A spin-1 Coulomb problem with Weyl spin–orbit coupling

In effective atomic units, H = ½p² + 0.2S·p − 1/r, with spin-1 matrices S. Enclose E, the second level with total angular momentum J = 1, in the 3D continuum.

Bounds are rounded outwards (lower ones down, upper ones up), and each ε up to which W ≥ 0 is proved is rounded down. Gaps and percentages come from the printed numbers.

Without the attraction, H₀ has the lowest band ½p² − √((0.2p_x)² + (0.2p_y)² + (0.2p_z)²). Its minimum is at |p| = 0.2, where the energy is E₀ = −0.2²/2 = −0.02.

Giving 0.355p² to the attraction puts its second level in this sector, n = 2, at −0.125/0.71. Then the band of H₀ − 0.355p² starts at −0.2²/0.58 = −2/29. Together, E ≥ −0.2451.

To prove E ≥ ε, show that H − ε has at most one negative eigenvalue. For a share t of the kinetic energy, write H − ε = [t(p² + λ²)/2 − 1/r] + W. The bracket is diagonal in the Sturmians, which are Coulomb functions with the common exponent λ and ⟨1/r⟩ = 1, here times i^ℓ. Its entries are tλn − 1, with n = radial nodes + ℓ + 1, so only the first few are negative. If W ≥ 0, then W ≥ WP(PWP)⁻¹PW for any projector P (Aronszajn), and with P on a few Sturmians that leaves a finite matrix.

Now P takes all Sturmians with n ≤ N. The upper bound is Rayleigh–Ritz's in the same shells, with its own λ, and both are checked in interval arithmetic.
N | functions | λ | t | lower | upper | gap/binding | seconds, given λ
2 | 3 | 0.6 | 0.67 | −0.182 | −0.125 | 0.40 | 0.008
3 | 6 | 0.55 | 0.67 | −0.1643 | −0.1562 | 0.057 | 0.008
5 | 12 | 0.55 | 0.668 | −0.161397 | −0.161357 | 2.8e-4 | 0.009
7 | 18 | 0.55 | 0.668 | −0.16138672 | −0.16138657 | 1.1e-6 | 0.01
The binding energy obeys 0.14138657 ≤ E₀ − E ≤ 0.14138672, and relative gaps use its lower end. The earlier lower bound falls short of the best upper one by 59% (shared kinetic energy).

At N = 5 and λ = 0.55, a small t leaves more Sturmians with tλn < 1, and a large t makes W ≥ 0 fail sooner:
t | 1/(tλ) | W ≥ 0 is proved up to ε = | lower
0.07 | 26.0 | −0.0321 | none found
0.2 | 9.09 | −0.0553 | none found
0.4 | 4.55 | −0.0939 | −0.16155
0.668 | 2.72 | −0.1613 | −0.161397
0.83 | 2.19 | −0.2432 | −0.2433

The best Ritz function's moments (uncertified) are ⟨1/r⟩ ≈ 0.255, ⟨r⟩ ≈ 5.64 and ⟨S·p⟩ ≈ −0.337. The weights of ℓ = 0, 1 and 2 are 0.7269, 0.2512 and 0.0219.

Other levels, bounded the same way:
sector | level | lower | upper | level − E ≥ | ≤
J = 2 | 1 | −0.17584 | −0.17582 | −0.01446 | −0.01443
J = 3 | 1 | −0.10792 | −0.10790 | 0.05346 | 0.05349
J = 1 | 1 | −0.53925 | −0.53924 | −0.37787 | −0.37785

Varying a factor on the coupling:
factor | E₀ | binding at least | at most
0.3 | −0.0018 | 0.12676 | 0.12677
0.7 | −0.0098 | 0.13380 | 0.13381
1 | −0.02 | 0.14138 | 0.14139
1.4 | −0.0392 | 0.15293 | 0.15294